H in a magnetic field of 1.5 and in a tube of radius 3, odd in z: a short moment bootstrap, with its complete proof

An electron moves at distance r from a charge 1 fixed at the origin, and at distance ρ from the z axis. A magnetic field of strength 1.5 is parallel to z. In the symmetric gauge, and with spin left out, it adds 1.5²/8 times the squared distance from the axis. A hard wall confines it to ρ ≤ 3. E is the lowest level with angular momentum 0 about the z axis that is odd in z. In atomic units
  H = −∇²/2 + V, with V = 9ρ²/32 − 1/r.
A large variational calculation gives E ≈ 0.475635 (computed). The task is to bound E from below without a basis set, by a proof that can be checked by hand.

The configurations are 0 ≤ ρ ≤ r with ρ ≤ 3. The lowest state is unique and has no nodes beyond those that its symmetry forces, so it is χ times a function of r and ρ, where χ = z. As ∇²χ = 0, ∇²(χf) = χΔf, where Δf = ∇²f + 2∇χ·∇f/χ. Then
  |∇r|² = 1, |∇ρ|² = 1, ∇r·∇ρ = ρ/r, Δr = 4/r, Δρ = 1/ρ.

Let ψ be the lowest state, ⟨X⟩ the mean of X with weight |ψ|², and g = ∇ ln(ψ/χ). For any function f, ⟨f(H − E)⟩ = 0, which after integrating by parts reads
  ⟨f|g|²/2 + f(V − E) − Δf/4⟩ = 0.
For any vector field Y, integrating by parts gives
  ⟨Y·g + div Y/2⟩ = 0,
where div includes the weight |χ|², so that div(h∇v) = ∇h·∇v + hΔv. Here Y and ∇f must stay bounded near the charges, have no jumps, and grow at most like a power, so that no boundary term is left. The bootstrap keeps a few of these identities, forgets that they come from a wave function, and allows any probability distribution of the configuration and of g that satisfies them. The bound is the lowest energy of any allowed distribution. An identity that this distribution already satisfies can't improve it alone. One that it violates may not either, if other distributions tie with it. To prove a bound, add the identities with multipliers, so that f and Y become sums. Completing the square in g gives
  ⟨f(V − E) − Δf/4 + div Y/2 − |Y|²/(2f)⟩ ≤ 0, provided that f ≥ 0.
So if the function in these brackets is nowhere negative with E₀ in place of E, then (E − E₀)⟨f⟩ ≥ 0, and E ≥ E₀. “Proved” means that this was verified rigorously for all configurations by Bernstein subdivision. Proved bounds are rounded outwards. Limits are for ε → 0⁺, and a vanishing probability can still add to a mean that is large there. The distributions are rounded, so they meet even the kept identities only to within about 3% of their terms.

Each round scans a list of 10 simple identities for single additions, taking each f with its matching Y. It also looks for groups, by adding all the identities up to some degree and, if they gain, dropping the least useful in turn. It sets aside additions that gain too little, are numerically doubtful, or would bring more than 6 new identities or 10 in all. Of the rest it keeps the one with the largest estimate of ln(old gap/new gap)/(n + 1), even if another has a better bound. Here n is the number of identities added, and the gap is to the computed E. Any other additions shown are picked afterwards, and only if their bounds are worse and don't nearly tie. The tests on the distributions also come afterwards, and play no part in the choice.

Start with (1) and (2):
  (1) f = 1: ⟨|g|²⟩/2 + 9⟨ρ²⟩/32 − ⟨1/r⟩ − E = 0.
  (2) Y = ∇r: ⟨∇r·g⟩ + 2⟨1/r⟩ = 0.
With f = 1 and Y = 0.5∇r, E ≥ −0.13 is proved.
The allowed distribution with the lowest energy is about this one (computed), which no wave function has:
  probability 1 at r = 5, ρ = 0 (along the axis), with g = −0.5∇r
  probability 0.05ε at r = ε, ρ = 0 (at the origin, along the axis), with g = −0.5∇r

Round 1. Some of the candidate identities, tested on this distribution with E = −0.13:
  (3) f = r: ⟨r|g|²⟩/2 − ⟨1/r⟩ − 1 + 9⟨rρ²⟩/32 − E⟨r⟩ = 0.
    Here the left side is 0.63 − 0.25 − 1.00 + 0 + 0.65 ≈ 0.03.
  (4) Y = r∇r: ⟨r∇r·g⟩ + 5/2 = 0.
    Here the left side is −2.50 + 2.50 ≈ 0.00.
  (5) f = ρ²: ⟨ρ²|g|²⟩/2 − 1 − ⟨ρ²/r⟩ + 9⟨ρ⁴⟩/32 − E⟨ρ²⟩ = 0.
    Here the left side is 0 − 1.00 + 0 + 0 + 0 ≈ −1.00.
  (6) Y = ρ²∇r: ⟨ρ²∇r·g⟩ + 3⟨ρ²/r⟩ = 0.
    Here the left side is 0 + 0 ≈ 0.00.
  (7) Y = ρ∇ρ: ⟨ρ∇ρ·g⟩ + 1 = 0.
    Here the left side is 0 + 1.00 ≈ 1.00.
Adding identities to those kept so far would give (computed):
  (3) and (4): no gain (meaning under about 1% of what is left to gain)
  (5) and (6): E ≥ −0.02
  (7): E ≥ 0.34
  (6): no gain
Keep (7). With f = 1 and Y = 0.57∇r + 0.5ρ∇ρ, E ≥ 0.337 is proved.
The allowed distribution with the lowest energy is about this one (computed), which no wave function has:
  probability 0.64 at r = 1.28, ρ = 1.28 (perpendicular to the axis), with g = −0.57∇r − 0.64∇ρ
  probability 0.36 at r = 1/ε, ρ = 0 (far away, along the axis), with g = −0.57∇r

Round 2. Some of the candidate identities, tested on this distribution with E = 0.337:
  (6) as above.
    Here the left side is −1.27 + 2.46 ≈ 1.19.
  (3) as above.
    Here the left side tends to −∞.
  (4) as above.
    Here the left side tends to −∞.
  (5) as above.
    Here the left side is 0.77 − 1.00 − 0.82 + 0.48 − 0.35 ≈ −0.92.
  (8) f = r²: ⟨r²|g|²⟩/2 − 5/2 − ⟨r⟩ + 9⟨r²ρ²⟩/32 − E⟨r²⟩ = 0.
    Here the left side tends to −∞.
  (9) Y = r²∇r: ⟨r²∇r·g⟩ + 3⟨r⟩ = 0.
    Here the left side tends to −∞.
Adding identities to those kept so far would give (computed):
  (3) and (4): no gain
  (5) and (6): E ≥ 0.431
  (8) and (9): no gain
Keep (5) and (6). Leaving one of them out would give, for example (computed):
  (6) alone: E ≥ 0.386
  (5) alone: E ≥ 0.354
With f = 1 + 0.07ρ² and Y = (0.5 + 0.16ρ²)∇r + 0.628ρ∇ρ, E ≥ 0.43 is proved.
The allowed distribution with the lowest energy is about this one (computed), which no wave function has:
  probability 0.69 at r = 1/ε + 0.53, ρ = 0.53 (far away, along the axis), with g = −0.534∇r − 0.326∇ρ
  probability 0.31 at r = 1.68, ρ = 1.68 (perpendicular to the axis), with g = −0.795∇r − 0.881∇ρ
  probability 0.26ε at r = ε, ρ = 0 (at the origin, along the axis), with g = −0.5∇r

Round 3. Some of the candidate identities, tested on this distribution with E = 0.43:
  (3) as above.
    Here the left side tends to −∞.
  (10) Y = rρ∇ρ: ⟨rρ∇ρ·g⟩ + ⟨r⟩ + ⟨ρ²/r⟩/2 = 0.
    Here the left side tends to +∞.
  (4) as above.
    Here the left side tends to −∞.
  (8) as above.
    Here the left side tends to −∞.
  (9) as above.
    Here the left side tends to −∞.
Adding identities to those kept so far would give (computed):
  (3), (4) and (10): E ≥ 0.458
  (8) and (9): no gain
Keep (3), (4) and (10). Leaving one of them out would give, for example (computed):
  (3) and (10) alone: E ≥ 0.436
  (3) and (4) alone: no gain
With none left out, the optimum is near f = 1 + 0.574r + 0.0116ρ² and Y = (0.787 + 0.439r + 0.028ρ²)∇r + (0.257ρ + 0.431rρ)∇ρ.
One more round was tried, but did not end in a better proved bound. The best bound proved along the way, by Bernstein subdivision, is E ≥ 0.4573, with f = 1 + 0.534r + 0.017ρ² and Y = (0.767 + 0.407r + 0.04ρ²)∇r + (0.285ρ + 0.4rρ)∇ρ.

No short proof is found for E₀ = 0.456 or 0.45, so settle for E₀ = 0.446. Try larger and larger scales for the multipliers, rounding them to whole numbers one at a time and optimizing the rest again. The shortest proof found has f = 19 + 12r and Y = (16 + 9r)∇r + (4ρ + 9rρ)∇ρ. Then
  Δf = 48/r
  div Y = 64/r + 53 + 18r + 9ρ²/r
  |Y|² = (16 + 9r)² + (4ρ + 9rρ)² + 2ρ(16 + 9r)(4ρ + 9rρ)/r
  U = f(V − E₀) − Δf/4 + div Y/2 = 1/r + 6.026 + 3.648r + 4.5ρ²/r + 5.34375ρ² + 3.375rρ²
No term of f is negative, so it remains to show that 2fU ≥ |Y|². Multiply by D = 2000r, which is positive:
  2DU = 4000 + 24104r + 14592r² + 18000ρ² + 21375rρ² + 13500r²ρ²
  D|Y|² = 512000r + 576000r² + 256000ρ² + 162000r³ + 752000rρ² + 468000r²ρ² + 162000r³ρ²
  N = D(2fU − |Y|²) = 76000 − 6024r − 9504r² + 86000ρ² + 13104r³ − 129875rρ² + 45000r²ρ²
N/(Df²) is lowest near r = 1.7, ρ = 1.7, so try simple squares, including some that are small there, along with factors that can't be negative in any configuration, and choose among them by linear programming:
  N = 50(28r + 87ρ²)(5 − 3r)² + 1000(7 − 3r)² + 22750(r² − ρ²) + 27000 + 976r + 746r² + 504r³ + 625rρ² + 5850r²ρ²
In the final forms, every term is a product of squares and of factors that are nonnegative in the allowed ranges, so N ≥ 0 everywhere, and E ≥ 0.446.